First stop band for sound in a laminate of three layers

Longitudinal waves cross an infinite laminate of period 1, obeying −(p u′)′ = λ w u with λ = (2πν)². Its layers have thicknesses d = 0.7, 0.1 and 0.2, moduli p = 4, 1 and 1, and densities w = 8, 3 and 1.5. Bound the frequencies ν₁ and ν₂ at the edges of the first gap.

Bounds are rounded outwards (lower ones down, upper ones up). Percentages come from the printed numbers, and those after “at least” are rounded down.

The edges are the two lowest antiperiodic eigenvalues λⱼ = 1/xⱼ, and by Hadamard's theorem the period's transfer matrix has (2 + tr T)/4 = Π(1 − λxⱼ). A layer with r = d/p, m = wd and φ² = λrm multiplies (u, pu′) by [[cos φ, r sin φ/φ], [−λm sin φ/φ, cos φ]]. The running product T is a power series with exact rational coefficients, shown here cut short and rounded:

through layer | r | m | T₁₁ | T₁₂ | T₂₁ | T₂₂
1 | 0.175 | 5.6 | 1 − 0.49λ + 0.040017λ² | 0.175 − 0.028583λ | −5.6λ + 0.91467λ² | 1 − 0.49λ + 0.040017λ²
2 | 0.1 | 0.3 | 1 − 1.065λ + 0.14167λ² | 0.275 − 0.080708λ | −5.9λ + 1.1472λ² | 1 − 0.5575λ + 0.056242λ²
3 | 0.2 | 0.3 | 1 − 2.275λ + 0.41500λ² | 0.475 − 0.20246λ | −6.2λ + 1.6467λ² | 1 − 0.67λ + 0.098154λ²

The full, unrounded product has
(2 + tr T)/4 ≈ 1 − 0.73625 λ + 0.128290 λ² − 0.00853436 λ³ + 0.000301852 λ⁴ − 6.63795×10⁻⁶ λ⁵ + …

The xⱼ are the Green's operator's eigenvalues, all positive, and Newton's identities give its traces sₙ = Σ xⱼⁿ:
s₁ = Σr Σm/4 = 0.475×6.2/4 = 0.73625
s₂ ≈ 0.73625 s₁ − 0.128290 × 2 ≈ 0.285484
s₃ ≈ 0.73625 s₂ − 0.128290 s₁ + 0.00853436 × 3 ≈ 0.141337
s₄ ≈ 0.73625 s₃ − 0.128290 s₂ + 0.00853436 s₁ − 0.000301852 × 4 ≈ 0.0725106
s₅ ≈ 0.73625 s₄ − 0.128290 s₃ + 0.00853436 s₂ − 0.000301852 s₁ + 6.63795×10⁻⁶ × 5 ≈ 0.0375012

Since x₁ ≤ s₁, ν₁ ≥ 0.185 (Lyapunov, Krein). The ratio sₙ/sₙ₋₁ bounds x₁ from below, being a weighted mean of the xⱼ. Likewise the roots of (s₃ − xs₂)(s₅ − xs₄) = (s₄ − xs₃)² are Ritz values, and bound x₁ and x₂ from below. From these s₂ to s₅, x² − 0.63158x + 0.058691 ≈ 0, so x₁ ≥ 0.51835 and x₂ ≥ 0.113. Each leaves less of s₅ for the other: x₁⁵ + x₂⁵ ≤ s₅, with x₂ ≤ x₁, gives x₁ ≤ 0.51853 and x₂ ≤ 0.152. The exact traces confirm all four. Without rounding, in terms of ν = 1/(2π√x), and ending at other traces, against a true gap of about 0.2301 (uncertified, from the roots of 2 + tr T):

last trace | ν₁ | ν₂ | share of the gap proved
1 | ≥ 0.185 | ≥ 0.262 | none
2 | [0.217, 0.256] | ≥ 0.262 | 2.61%
3 | [0.2205, 0.2262] | ≥ 0.305 | 34.2%
4 | [0.22094, 0.22165] | [0.349, 0.638] | 55.3%
5 | [0.221022, 0.221058] | [0.409, 0.474] | 81.7%
6 | [0.2210288, 0.2210304] | [0.440, 0.455] | 95.2%
7 | [0.2210291, 0.2210293] | [0.4490, 0.4518] | 99.1%
8 | [0.2210291, 0.2210292] | [0.45074, 0.45125] | 99.8%
9 | [0.2210291, 0.2210292] | [0.451066, 0.451160] | 99.97%

Nine traces take 25 ms and forbid 0.2210292 < ν < 0.451066, a band 68% as wide as its central frequency. By their upper bounds, the two edges supply at least 70% and 16% of s₁, and 98% and 1.3% of s₃. The travel time is Σ√(rm) ≈ 0.990 + 0.173 + 0.245, so Bragg's condition gives ν ≈ 0.355, inside the gap.